Do 4dσ and 4fσ cross in NH⁷⁺?

An electron in ℝ³ has H = −½Δ − 7/r_A − 1/r_B in atomic units, with A and B fixed R apart. In ξ = (r_A+r_B)/R and η = (r_B−r_A)/R, the level 4dσ has axial angular momentum m = 0, one node in ξ and 2 nodes in η, and 4fσ has m = 0, no node in ξ and 3 nodes in η (the names are those of the united atom). Are their energies E(R) ever equal?

Bounds are rounded outwards (lower ones down, upper ones up). The column "apart by at least" and the percentage come from the printed bounds.

4dσ starts from charge 8's 4d as −2 − (2/15)R². 2sσ, 3pσ and 4dσ never cross, so at large R they end at −49/8 (n = 2 on A), −49/18 (n = 3 on A) and −49/32 (n = 4 on A), 4dσ with parabolic numbers n₁ = 1, n₂ = 2. There it is about −49/32 − 1/R − 6/(7R²).
4fσ starts from charge 8's 4f as −2 − (2/45)R². 1sσ, 2pσ, 3dσ and 4fσ never cross, so at large R they end at −49/2 (n = 1 on A), −49/8 (n = 2 on A), −49/18 (n = 3 on A) and −49/32 (n = 4 on A), 4fσ with parabolic numbers n₁ = 0, n₂ = 3. There it is about −49/32 − 1/R − 18/(7R²).
These series put 4dσ lower at small R and 4fσ lower at large R.

With E = −2p²/R², 2r_Ar_B(H−E) is the sum of X = −∂(ξ²−1)∂ + p²(ξ²−1) − 8Rξ on ξ > 1 and Y = −∂(1−η²)∂ + p²(1−η²) − 6Rη on |η| < 1. 4dσ pairs X's second eigenvalue α with Y's third β, and 4fσ the lowest with the fourth. As α + β grows with p and vanishes at the level, a level is above a trial energy exactly when its α + β > 0 there. On Laguerre and Legendre series, X and Y are diagonal plus a sum of squares. Dropping the squares beyond a cut gives exact floors under α and β, and zeroing the coefficients beyond it gives ceilings.
At R = 1.2 and p = 1.23, 4dσ has α ≤ −8.18 and β ≤ 7.97, so α + β ≤ −0.21; 4fσ has α ≥ −13.21 and β ≥ 13.31, so α + β ≥ 0.1. So 4dσ < −2(1.23/1.2)² < 4fσ.
At R = 2 and p = 2.1, 4dσ has α ≥ −9.8 and β ≥ 10.8, so α + β ≥ 1; 4fσ has α ≤ −16.0 and β ≤ 15.8, so α + β ≤ −0.2. So 4fσ < −2(2.1/2)² < 4dσ.
Hence they cross between 1.2 and 2. At 2, cuts at N Laguerre and L Legendre terms give:
N | L | 4fσ | 4dσ | apart by at least | time
3 | 5 | [−2.64, −2.12] | [−2.21, −1.99] | overlap | 9 ms
3 | 7 | [−2.317, −2.286] | [−2.057, −2.033] | 0.229 | 9 ms
4 | 9 | [−2.290, −2.289] | [−2.043, −2.042] | 0.246 | 9 ms

Bisecting [1.2, 2], with cuts that enclose each level to 1/30 of their difference before rounding:
R | 4dσ | 4fσ | lower | N, L (each the larger of the two levels')
1.5 | [−2.128, −2.127] | [−2.146, −2.145] | 4fσ | 4, 8
1.4 | [−2.140, −2.139] | [−2.122, −2.121] | 4dσ | 4, 8
1.45 | [−2.13370, −2.13367] | [−2.13295, −2.13293] | 4dσ | 4, 9
1.48 | [−2.130, −2.129] | [−2.141, −2.140] | 4fσ | 4, 8
1.46 | [−2.1325, −2.1324] | [−2.1354, −2.1353] | 4fσ | 4, 9
1.455 | [−2.1331, −2.1330] | [−2.1342, −2.1341] | 4fσ | 4, 9
1.452 | [−2.133438, −2.133437] | [−2.133417, −2.133416] | 4dσ | 6, 10
A crossing lies in [1.452, 1.455], a range of 0.21%. The product RE falls as R grows, by the virial theorem, so the energy there is between 1.455×(−2.1331)/1.452 ≥ −2.1376 and 1.452×(−2.1334)/1.455 ≤ −2.1290, using long cuts for 4dσ's floor at 1.455 and its ceiling at 1.452.

There, uncertified, 4dσ has kinetic energy 1.95, ⟨ξ⟩ = 1.99 and ⟨η⟩ = −0.30 in its eigenfunctions of X and Y, and 4fσ has 2.48, 2.18 and −0.21, so the slopes differ by 0.53/1.45 ≈ 0.37. Both have m = 0, yet the non-crossing rule fails, because α is a further conserved quantity: about −8.79 for 4dσ and −13.9 for 4fσ.

Since RE falls, on a stretch [x, y] the difference 4dσ − 4fσ is at least (y × 4dσ's floor at y − x × 4fσ's ceiling at x)/y:
on [3, 4], (3×2.42 − 4×1.81)/4 ≥ 0.00500;
on [2.44, 3], (2.44×2.39 − 3×1.9)/3 ≥ 0.0438;
on [2.15, 2.44], (2.15×2.33 − 2.44×1.97)/2.44 ≥ 0.0830;
on [2, 2.15], (2×2.28 − 2.15×2.02)/2.15 ≥ 0.100.
That excludes a crossing from 2 to 4.